A Schur complement for hard-core bosons on a sawtooth ring of four triangles

The bonds ⟨ij⟩ are 1–2, 1–3, 1–7, 1–8, 2–3, 3–4, 3–5, 4–5, 5–6, 5–7, 6–7, 7–8. N bosons, at most one to a site, have H = Σ [V nᵢnⱼ − t(bᵢ†bⱼ + bⱼ†bᵢ)]. Enclose the lowest eigenvalue E₀ for
  (a) N = 2; t = 3; V = −4
  (b) N = 2; t = 3 on 1–3, 1–7, 3–5, 5–7 and 2 elsewhere; V = 4 on 1–3, 1–7, 3–5, 5–7 and 1 elsewhere
  (c) N = 2; t = 1; V = 6

Bounds, including intermediate ones, are rounded outwards (lower ones down, upper ones up). Percentages come from the rounded numbers as printed.

(a) No off-diagonal element is positive, so by Perron–Frobenius some ground state is nonnegative and has every symmetry. Up to the site permutations (1 3 5 7)(2 4 6 8) and (1 3)(4 8)(5 7), the amplitudes (with their weights) are ψ₁ on 11000000 (8), ψ₂ on 10100000 (4), ψ₃ on 10010000 (8), ψ₄ on 10001000 (2), ψ₅ on 01010000 (4), ψ₆ on 01000100 (2). The weight w counts the configurations that share an amplitude. H is symmetric for the squared norm Σ wψ², and ⟨H⟩ = Σ wψ(Hψ)/Σ wψ². On the amplitudes, H acts as
  (Hψ)₁ = −7ψ₁ − 3ψ₂ − 3ψ₃ − 3ψ₅
  (Hψ)₂ = −6ψ₁ − 4ψ₂ − 6ψ₃ − 6ψ₄
  (Hψ)₃ = −3ψ₁ − 3ψ₂ − 3ψ₃ − 3ψ₄ − 3ψ₅ − 3ψ₆
  (Hψ)₄ = −12ψ₂ − 12ψ₃
  (Hψ)₅ = −6ψ₁ − 6ψ₃
  (Hψ)₆ = −12ψ₃

Single out ψ₁, which has the lowest diagonal entry. Call its index a, and write Hₐₖ for the coefficient of ψₖ in (Hψ)ₐ. The block Q of the other amplitudes has no positive off-diagonal element. So for any positive vector u, it exceeds the diagonal matrix of the ratios dₖ = (Qu)ₖ/uₖ by a sum of squares. Eliminating those amplitudes then proves H ≥ E, if E is below every dₖ and Σₖ HₐₖHₖₐ/(dₖ − E) ≤ Hₐₐ − E. With u = (7, 5, 8, 3, 4) the ratios are −106/7, −81/5, −18, −10, −15, and E = −18.48 passes:
  18/(−106/7 + 18.48) + 9/(−81/5 + 18.48) + 18/(−10 + 18.48) ≤ 11.4639 ≤ −7 + 18.48 = 11.48.

For an upper bound, ψ = (4, 7, 5, 8, 3, 3) has Hψ = (−73, −130, −90, −144, −54, −60) and ⟨H⟩ = (−2336 − 3640 − 3600 − 2304 − 648 − 360)/(128 + 196 + 200 + 128 + 36 + 18) = −6444/353 ≤ −18.2549. Second-order perturbation theory, Hₐₐ − Σₖ HₐₖHₖₐ/(Hₖₖ − Hₐₐ), gives −7 − 6 − 9/4 − 18/7 ≈ −17.821, provably too high.

Hence −18.48 ≤ E₀ ≤ −18.2549, a gap of 1.6% of the trial energy's depth below the best unsymmetrized configuration (at −4). Numerically (uncertified) E₀ ≈ −18.2613, so the lower bound has 97% of the slack.

(b) Now
  (Hψ)₁ = −2ψ₁ − 2ψ₂ − 3ψ₃ − 2ψ₅
  (Hψ)₂ = −4ψ₁ + 4ψ₂ − 4ψ₃ − 6ψ₄
  (Hψ)₃ = −3ψ₁ − 2ψ₂ − 3ψ₃ − 2ψ₄ − 2ψ₅ − 2ψ₆
  (Hψ)₄ = −12ψ₂ − 8ψ₃
  (Hψ)₅ = −4ψ₁ − 4ψ₃
  (Hψ)₆ = −8ψ₃

Single out ψ₃. With u = (1, …, 1) the ratios are −6, −6, −12, −4, 0, and E = −14.28 passes:
  9/(−6 + 14.28) + 8/(−6 + 14.28) + 16/(−12 + 14.28) + 8/(−4 + 14.28) + 16/(0 + 14.28) ≤ 10.9694 ≤ −3 + 14.28 = 11.28.

With u = (4, 7, 11, 4, 5) the ratios are −15/2, −54/7, −84/11, −4, 0, and E = −12.31 passes:
  9/(−15/2 + 12.31) + 8/(−54/7 + 12.31) + 16/(−84/11 + 12.31) + 8/(−4 + 12.31) + 16/(0 + 12.31) ≤ 9.2978 ≤ −3 + 12.31 = 9.31.

For an upper bound, ψ = (5, 8, 8, 13, 4, 5) has Hψ = (−58, −98, −99, −160, −52, −64) and ⟨H⟩ = (−2320 − 3136 − 6336 − 4160 − 832 − 640)/(200 + 256 + 512 + 338 + 64 + 50) = −4356/355 ≤ −12.2704. Second-order perturbation theory gives −3 − 9 − 8/7 − 16/3 − 8/3 − 16/3 ≈ −26.476, provably too low.

Hence −12.31 ≤ E₀ ≤ −12.2704, a gap of 0.32% of the trial energy's depth below the best unsymmetrized configuration (at 0). Numerically E₀ ≈ −12.2786, so the lower bound has 79% of the slack.

(c) Now
  (Hψ)₁ = 5ψ₁ − ψ₂ − ψ₃ − ψ₅
  (Hψ)₂ = −2ψ₁ + 6ψ₂ − 2ψ₃ − 2ψ₄
  (Hψ)₃ = −ψ₁ − ψ₂ − ψ₃ − ψ₄ − ψ₅ − ψ₆
  (Hψ)₄ = −4ψ₂ − 4ψ₃
  (Hψ)₅ = −2ψ₁ − 2ψ₃
  (Hψ)₆ = −4ψ₃

Single out ψ₃. With u = (1, …, 1) the ratios are 3, 2, −4, −2, 0, and E = −5.47 passes:
  1/(3 + 5.47) + 2/(2 + 5.47) + 4/(−4 + 5.47) + 2/(−2 + 5.47) + 4/(0 + 5.47) ≤ 4.4146 ≤ −1 + 5.47 = 4.47.

With u = (2, 4, 11, 5, 7) the ratios are 1/2, −1/2, −16/11, −4/5, 0, and E = −4.48 passes:
  1/(1/2 + 4.48) + 2/(−1/2 + 4.48) + 4/(−16/11 + 4.48) + 2/(−4/5 + 4.48) + 4/(0 + 4.48) ≤ 3.4618 ≤ −1 + 4.48 = 3.48.

For an upper bound, ψ = (2, 5, 10, 13, 5, 9) has Hψ = (−10, −20, −44, −60, −24, −40) and ⟨H⟩ = (−160 − 400 − 3520 − 1560 − 480 − 720)/(32 + 100 + 800 + 338 + 100 + 162) = −1710/383 ≤ −4.4647. Second-order perturbation theory gives −1 − 1/6 − 2/7 − 4 − 2 − 4 ≈ −11.452, provably too low.

Hence −4.48 ≤ E₀ ≤ −4.4647, a gap of 0.34% of the trial energy's depth below the best unsymmetrized configuration (at 0). Numerically E₀ ≈ −4.4690, so the lower bound has 72% of the slack.